Handy–Bessis bounds for the potential 0.1/r⁶ − 10/r (four dimensions, ℓ = 0)

A particle in four dimensions has H = ½p² + V(r), with V = 0.1/r⁶ − 10/r and ħ = m = 1. Its angular momentum is ℓ = 0. The continuous spectrum starts at 0. Bound the lowest level of this sector, E₀.

Bounds, including derived ones, are rounded outwards (lower ones down, upper ones up). Widths and widening factors come from the printed numbers.

The reduced radial function u obeys −0.5u″ + Uu = Eu, with U = 0.1r⁻⁶ + 0.375r⁻² − 10r⁻¹, and vanishes at the origin faster than any power. The lowest state has no node, so μₜ = ∫rᵗu dr are the moments of a positive measure. For a test function h, (H − E)h = R with
  R = −0.5h″ + (−10r⁻¹ + 0.375r⁻² + 0.1r⁻⁶ − E)h.
At E = E₀, ∫Ru dr = 0. Taking h = rᵗ for any integer t gives
  −Eμₜ − 10μₜ₋₁ − 0.125(2t + 1)(2t − 3)μₜ₋₂ + 0.1μₜ₋₆ = 0
With μ₀ = 1, in terms of E, μ₁, μ₋₁, μ₋₂, μ₋₃ and μ₋₄,
  μ₋₆ = 10E + 100μ₋₁ − 3.75μ₋₂
  μ₋₇ = 10Eμ₋₁ + 100μ₋₂ + 6.25μ₋₃
  μ₋₅ = 100 + 10Eμ₁ − 3.75μ₋₁
  μ₋₈ = 10Eμ₋₂ + 100μ₋₃ + 26.25μ₋₄

Their Hankel matrix must be positive, also when weighted by r. Where that fails, some h has R > 0, which the integral above forbids at E₀. At E = −8.8,
  h = r⁵ − 10r⁴ + 39r³ − 72r² + 63r − 21.28 + 2.5r⁻¹
  h″ = 20r³ − 120r² + 234r − 144 + 5r⁻³
  R = 8.8r⁵ − 98r⁴ + 433.575r³ − 967.35r² + 1172.025r − 772.264 + 258.525r⁻¹ − 33.98r⁻² + 2.3375r⁻³ − 7.2r⁻⁴ + 6.3r⁻⁵ − 2.128r⁻⁶ + 0.25r⁻⁷
R is positive for r > 0, with minimum 0.047 at r ≈ 0.688. As h > 0 too, the local energy E + R/h exceeds E, and E₀ > −8.8 (Barta).
At E = −7.6,
  h = r⁶ − 13r⁵ + 70r⁴ − 199r³ + 317r² − 274r + 115.43 − 23.1r⁻¹ + 1.8r⁻²
  h″ = 30r⁴ − 260r³ + 840r² − 1194r + 634 − 46.2r⁻³ + 10.8r⁻⁴
  R = 7.6r⁶ − 108.8r⁵ + 647.375r⁴ − 2087.275r³ + 4005.45r² − 4730.025r + 3419.243 − 1433.91r⁻¹ + 294.96625r⁻² − 23.4625r⁻³ + 26.975r⁻⁴ − 27.4r⁻⁵ + 11.543r⁻⁶ − 2.31r⁻⁷ + 0.18r⁻⁸
R is positive for r > 0, with minimum 0.12 at r ≈ 1.07. Here h changes sign at r ≈ 0.289 and 1.90. Kept only where h < 0, so that hR < 0, the test function is a trial state of energy below E, so E₀ < −7.6.
The table has the best bounds found as more moments are used, each with an exactly checked h. Diagonalization guides the search for E. The interval's width is relative to the first excitation energy in this sector, E₁ − E₀ ≈ 3.93.

moments | matrix size | E₀ | width | seconds
r⁻⁴ to r² | 4 | ≥ −16.7 | — | 0.02
r⁻⁵ to r³ | 5 | ≥ −11.6 | — | 0.02
r⁻⁶ to r⁴ | 6 | ≥ −11.6 | — | 0.02
r⁻⁷ to r⁵ | 7 | [−8.6, −3.7] | 1.2 | 0.04
r⁻⁸ to r⁶ | 8 | [−8.6, −7.71] | 0.23 | 0.03
r⁻⁹ to r⁷ | 9 | [−7.967, −7.71] | 0.065 | 0.04
r⁻¹¹ to r⁹ | 11 | [−7.9254, −7.913] | 0.0032 | 0.07
r⁻¹³ to r¹¹ | 13 | [−7.9231, −7.9198] | 8.4×10⁻⁴ | 0.1
r⁻¹⁵ to r¹³ | 15 | [−7.92211, −7.92165] | 1.2×10⁻⁴ | 0.1
r⁻¹⁷ to r¹⁵ | 17 | [−7.922003, −7.921959] | 1.1×10⁻⁵ | 0.2
r⁻²¹ to r¹⁹ | 21 | [−7.9219837, −7.9219825] | 3.1×10⁻⁷ | 0.5

With moments from r⁻⁹ to r⁷: leaving out the matrix weighted by r widens the interval to [−8.9, −7.71], by a factor of 4.6.

Let E* be the lowest level for ℓ = 1. With test functions h,
  R = −0.5h″ + (−10r⁻¹ + 1.875r⁻² + 0.1r⁻⁶ − E)h
  −Eμₜ − 10μₜ₋₁ − 0.125(2t + 3)(2t − 5)μₜ₋₂ + 0.1μₜ₋₆ = 0
  μ₋₆ = 10E + 100μ₋₁ − 18.75μ₋₂
  μ₋₇ = 10Eμ₋₁ + 100μ₋₂ − 8.75μ₋₃
  μ₋₅ = 100 + 10Eμ₁ − 18.75μ₋₁
At E = −6.6,
  h = r⁵ − 13r⁴ + 65r³ − 150r² + 158r − 58.7 + 7.4r⁻¹
  h″ = 20r³ − 156r² + 390r − 300 + 14.8r⁻³
  R = 6.6r⁵ − 95.8r⁴ + 550.875r³ − 1586.375r² + 2469.675r − 2098.67 + 932.19r⁻¹ − 185.3625r⁻² + 12.975r⁻³ − 15r⁻⁴ + 15.8r⁻⁵ − 5.87r⁻⁶ + 0.74r⁻⁷
R is positive for r > 0, with minimum 0.43 at r ≈ 0.815. Also h > 0, so E* > −6.6.
At E = −2,
  h = r⁵ − 20r⁴ + 130r³ − 240r² − 200r + 120 + 4r⁻¹
  h″ = 20r³ − 240r² + 780r − 480 + 8r⁻³
  R = 2r⁵ − 50r⁴ + 451.875r³ − 1697.5r² + 1853.75r + 2030 − 1566.9r⁻¹ + 183r⁻² + 16.5r⁻³ − 24r⁻⁴ − 20r⁻⁵ + 12r⁻⁶ + 0.4r⁻⁷
R is positive for r > 0, with minimum 22 at r ≈ 4.59. Here h changes sign at r ≈ 0.454 and 5.02, so E* < −2.
Moments from r⁻²¹ to r¹⁹ put E* in [−5.9905821, −5.99058094], and E* − E₀ in [1.93140040, 1.93140276].